Two strictly correlated electrons in a dot of 12 squares

In the continuous plane, the density ρ is constant on unit squares, listed with their lowest corners: A (2,0) 0.05, B (0,1) 0.1, C (1,1) 0.25, D (2,1) 0.25, E (3,1) 0.1, F (0,2) 0.15, G (1,2) 0.35, H (2,2) 0.3, J (3,2) 0.1, K (0,3) 0.05, L (1,3) 0.15, M (2,3) 0.15. Pairs at distance d repel with w = 1/d. V is the least mean repulsion of any plan, a joint distribution of the 2 positions with density ρ.

Bounds on V are rounded outwards (lower ones down, upper ones up). Gaps come from the printed numbers.

With ∫rρ = (3.85, 4.55) and ∫r²ρ ≈ 20.73, the mean d² of a pair is at most about 2(20.73 − 35.53/2) = 5.93, which would need a fixed centre of mass. As w is falling and convex in d², V ≥ 0.410.

A plan on cell centres becomes a continuous one, with the same distances, when all particles slide together across their cells. This one gives V ≤ 0.498:
probability | cells | d² | repulsion, rounded
0.05 | AG | 5 | 0.447
0.1 | BH | 5 | 0.447
0.05 | CH | 2 | 0.707
0.05 | CL | 4 | 0.500
0.15 | CM | 5 | 0.447
0.1 | DG | 2 | 0.707
0.05 | DK | 8 | 0.354
0.1 | DL | 5 | 0.447
0.1 | EG | 5 | 0.447
0.15 | FH | 4 | 0.500
0.1 | GJ | 4 | 0.500

For a lower bound, take any plan and round each coordinate up or down at random, independently and without bias, to a mesh of spacing h. That adds a variance of h²/6 on average, so if w″ ≤ κ the repulsion rises by at most κh²/6 for each pair and axis, or κh²/3 in all. Lowering 1/d to (3c² − d²)/(2c³) for d < c makes κ = 2/c³. Whatever the plan, each cell's weight goes equally to its corners, giving node occupations m. So for any potential u on the nodes, the rounded plan costs at least the mesh bound, Σmu + min(repulsion − Σu), minimized over all their configurations. For h = 1 and c = 2.4, with an optimal u rounded:
y = 0, x = 2, 3: m = 0.0125, 0.0125; u = 0.017, 0
y = 1, x = 0, 1, 2, 3, 4: m = 0.025, 0.0875, 0.1375, 0.1, 0.025; u = 0.037, 0.128, 0.164, 0.091, 0.015
y = 2, x = 0, 1, 2, 3, 4: m = 0.0625, 0.2125, 0.2875, 0.1875, 0.05; u = 0.072, 0.219, 0.273, 0.182, 0.035
y = 3, x = 0, 1, 2, 3, 4: m = 0.05, 0.175, 0.2375, 0.1375, 0.025; u = 0.054, 0.182, 0.236, 0.146, 0.018
y = 4, x = 0, 1, 2, 3: m = 0.0125, 0.05, 0.075, 0.0375; u = 0.001, 0.072, 0.089, 0.055
Rounded down, Σmu is 0.3332 and the minimum is 0.079, with particles at (2, 2) and (2, 2).

Finer meshes, with upper bounds from sliding plans across cells of side h (the best of which stands for V in gap/V), give
h | nodes | c | mesh bound | κh²/3, rounded up | V ≥ | V ≤ | gap/V | time
1 | 21 | 2.4 | 0.412 | 0.049 | 0.363 | 0.498 | 30% | 0.02 s
1/2 | 65 | 2.2 | 0.437 | 0.016 | 0.421 | 0.465 | 9.7% | 0.02 s
1/3 | 133 | 2.1 | 0.4437 | 0.0080 | 0.4357 | 0.4582 | 5.0% | 0.05 s
1/4 | 225 | 2.1 | 0.4448 | 0.0045 | 0.4403 | 0.4557 | 3.4% | 0.1 s
1/6 | 481 | 2.1 | 0.4455 | 0.0020 | 0.4435 | 0.4541 | 2.3% | 0.4 s
1/8 | 833 | 2.1 | 0.4458 | 0.0012 | 0.4446 | 0.4535 | 2.0% | 1 s

Averages over the finest plan (uncertified):
one electron in | its partner's position | distance
A, around (2.5, 0.5) | (1.9, 2.7) | 2.3
B, around (0.5, 1.5) | (2.4, 2.6) | 2.2
C, around (1.5, 1.5) | (2.4, 3.3) | 2.2
D, around (2.5, 1.5) | (1.2, 3.2) | 2.2
E, around (3.5, 1.5) | (1.5, 2.5) | 2.3
F, around (0.5, 2.5) | (2.6, 2.2) | 2.2
G, around (1.5, 2.5) | (3.0, 1.7) | 2.2
H, around (2.5, 2.5) | (0.6, 1.9) | 2.2
J, around (3.5, 2.5) | (1.3, 2.2) | 2.2
K, around (0.5, 3.5) | (2.2, 2.0) | 2.3
L, around (1.5, 3.5) | (2.2, 1.5) | 2.2
M, around (2.5, 3.5) | (1.6, 1.6) | 2.2